When does the finite-range well r⁶ first bind in two dimensions, |m| = 1? Pointwise and averaged bounds

Take H = −∇² − g v(r) (ħ = 1, mass ½) in the continuum in two dimensions, with v(r) = r⁶ for r < 1 and v = 0 beyond. Bound states with |m| = 1 appear at g = g₁, g₂, …. Write the radial function at zero energy as r f, and bound g₁ by iterating from f₀ = 1 − 2r/3. Compare the start 1 − r⁴/3, and the case of |m| = 2.

Bounds are rounded outwards (lower ones down, upper ones up), and Temple's parameter ρ is rounded down. Errors and gaps come from the printed numbers.

Let h = Gf be the bounded solution of −h″ − 3h′/r = v f on r ≤ 1 with h′(1) = −2h(1), which joins on to the radial function 1/r outside. G has a positive kernel and eigenvalues 1/gⱼ, so g₁ lies between the extremes of f/Gf for any positive f (Collatz–Wielandt). Put fₙ₊₁ = Gfₙ.

v f₀ = r⁶ − 2r⁷/3
f₁ = 11/432 − r⁸/80 + 2r⁹/297
f₀/f₁ has its minimum (1/3)/(13/660) = 220/13 ≈ 16.923 at r = 1, and has its maximum 1/(11/432) = 432/11 ≈ 39.273 at r = 0. Indeed f₀ − (220/13)f₁ = (1 − r)²(799 + 662r + 525r² + 388r³ + 251r⁴ + 114r⁵ − 23r⁶ − 160r⁷)/1404 ≥ 0.
v f₁ = 11r⁶/432 − r¹⁴/80 + 2r¹⁵/297
f₂ = 2009/1436160 − 11r⁸/34560 + r¹⁶/23040 − 2r¹⁷/95931
f₁/f₂ has its minimum (13/660)/(83/75240) = 1482/83 ≈ 17.855 at r = 1, and has its maximum (11/432)/(2009/1436160) = 329120/18081 ≈ 18.203 at r = 0. Then f₃ is found in the same way, but not written out.

G is symmetric, so aᵢ₊ⱼ = ∫₀¹ r³ v fᵢ fⱼ dr depends only on i + j, and each aₖ/aₖ₊₁ is a Rayleigh quotient above g₁.
a₀ = 1/10 − 4/33 + 1/27 = 47/2970 ≈ 0.01582492
a₁ = 11/4320 − 1/648 − 1/1440 + 179/225720 − 1/4455 = 1/1140 ≈ 0.0008771930, a₀/a₁ = 1786/99 ≈ 18.04040
a₂ ≈ 0.000048914214, a₁/a₂ = 107026920/5968057 ≈ 17.93329
a₃ ≈ 2.7284600×10⁻⁶, a₂/a₃ ≈ 17.92741
a₄ ≈ 1.5219787×10⁻⁷, a₃/a₄ ≈ 17.92706

Temple's inequality needs a number ρ ≤ g₂. Here Tr G = ∫₀¹ r v dr/2 = 1/16 = 0.0625, so g₁ ≤ a₁/a₂ ≤ 17.94 gives g₂ ≥ 1/(1/16 − 1/17.94) ≥ 147. With ρ = 147, g₁ ≥ (ρaₖ₊₁ − aₖ)/(ρaₖ₊₂ − aₖ₊₁) if the numerator is positive, and k = 0 gives about 0.1131225/0.006313197. The row for fₙ gives the extremes of fₙ₋₁/fₙ, and then Temple's lower and Rayleigh's upper bound from the unrounded moments up to a₂ₙ, each pair with its relative gap.

iterate | least ratio | greatest | gap/g₁ | Temple | Rayleigh | gap/g₁
f₁ | 16.9 | 39.3 | 125% | 17.9184 | 17.9333 | 0.083%
f₂ | 17.855 | 18.21 | 2.0% | 17.927009 | 17.927059 | 0.00028%
f₃ | 17.9223 | 17.942 | 0.11% | 17.92703566 | 17.92703585 | 1.1×10⁻⁶%

A validated node count gives 17.92703576 < g₁ < 17.92703577, and g₂ ≈ 293.6. Measured from the middle of that interval, the last step divided the least ratio's error by 15 and Rayleigh's by 270. Knowing g₂ ≥ 293 would raise Temple's bound at f₂ to 17.92703550, and cut its error from 0.00015% to 1.5×10⁻⁶%.

Starting instead from f₀ = 1 − r⁴/3:
v f₀ = r⁶ − r¹⁰/3
f₁ = 7/144 − r⁸/80 + r¹²/504
f₀/f₁ has its minimum (2/3)/(4/105) = 35/2 = 17.5 at r = 1, and has its maximum 1/(7/144) = 144/7 ≈ 20.571 at r = 0. Indeed f₀ − (35/2)f₁ = (1 − r⁴)²(43 − 10r⁴)/288 ≥ 0.
v f₁ = 7r⁶/144 − r¹⁴/80 + r¹⁸/504
f₂ = 29/10752 − 7r⁸/11520 + r¹⁶/23040 − r²⁰/221760
f₁/f₂ has its minimum (4/105)/(59/27720) = 1056/59 ≈ 17.898 at r = 1, and has its maximum (7/144)/(29/10752) = 1568/87 ≈ 18.023 at r = 0. Indeed f₁ − (1056/59)f₂ = (1 − r⁴)²(100 + 200r⁴ − 183r⁸ + 24r¹²)/297360 ≥ 0.
a₀ = 1/10 − 1/21 + 1/162 = 166/2835 ≈ 0.05855379
a₁ = 7/1440 − 1/864 − 1/1440 + 31/110880 − 1/39312 = 7/2145 ≈ 0.003263403, a₀/a₁ = 23738/1323 ≈ 17.94255
a₂ = 175633/964863900 ≈ 0.0001820288, a₁/a₂ = 3148740/175633 ≈ 17.92795
So a₁/a₂ gives g₁ ≤ 17.92796, an error of 0.0052% instead of 0.035%, and f₁/f₂ lies between 17.898 and 18.023, a gap of 0.70% instead of 2.0%.

For |m| = 2, the radial function is r²f, −h″ − 5h′/r = v f with h′(1) = −4h(1), and aᵢ₊ⱼ = ∫₀¹ r⁵ v fᵢ fⱼ dr. From f₀ = 1 − 4r/5:
v f₀ = r⁶ − 4r⁷/5
f₁ = 13/1440 − r⁸/96 + 4r⁹/585
f₀/f₁ has its minimum (1/5)/(17/3120) = 624/17 ≈ 36.706 at r = 1, and has its maximum 1/(13/1440) = 1440/13 ≈ 110.77 at r = 0. Indeed f₀ − (624/17)f₁ = (1 − r)²(341 + 274r + 207r² + 140r³ + 73r⁴ + 6r⁵ − 61r⁶ − 128r⁷)/510 ≥ 0.
v f₁ = 13r⁶/1440 − r¹⁴/96 + 4r¹⁵/585
f₂ = 1493/6789120 − 13r⁸/138240 + r¹⁶/30720 − 4r¹⁷/208845
f₁/f₂ has its minimum (17/3120)/(73/524160) = 2856/73 ≈ 39.123 at r = 1, and has its maximum (13/1440)/(1493/6789120) = 183872/4479 ≈ 41.052 at r = 0.
a₀ = 1/12 − 8/65 + 8/175 = 163/27300 ≈ 0.005970696
a₁ = 13/17280 − 1/1800 − 1/1920 + 71/98280 − 8/32175 = 83/554400 ≈ 0.0001497114, a₀/a₁ = 43032/1079 ≈ 39.88137
a₂ ≈ 3.788294×10⁻⁶, a₁/a₂ = 195255840/4940749 ≈ 39.51948
a₃ ≈ 9.594780×10⁻⁸, a₂/a₃ = 244458408/6191507 ≈ 39.48286
a₄ ≈ 2.430356×10⁻⁹, a₃/a₄ ≈ 39.47891
Tr G = 1/32 = 0.03125 and g₁ ≤ a₁/a₂ ≤ 39.52 allow ρ = 168. Temple's quotient at f₂ is about 0.000012330937/(3.1235201×10⁻⁷), so the moments give 39.47769 ≤ g₁ ≤ 39.47891, while f₁/f₂ lies between 39.12 and 41.1. These gaps are 0.0031% and 5.0% of the node count's g₁ ≈ 39.478.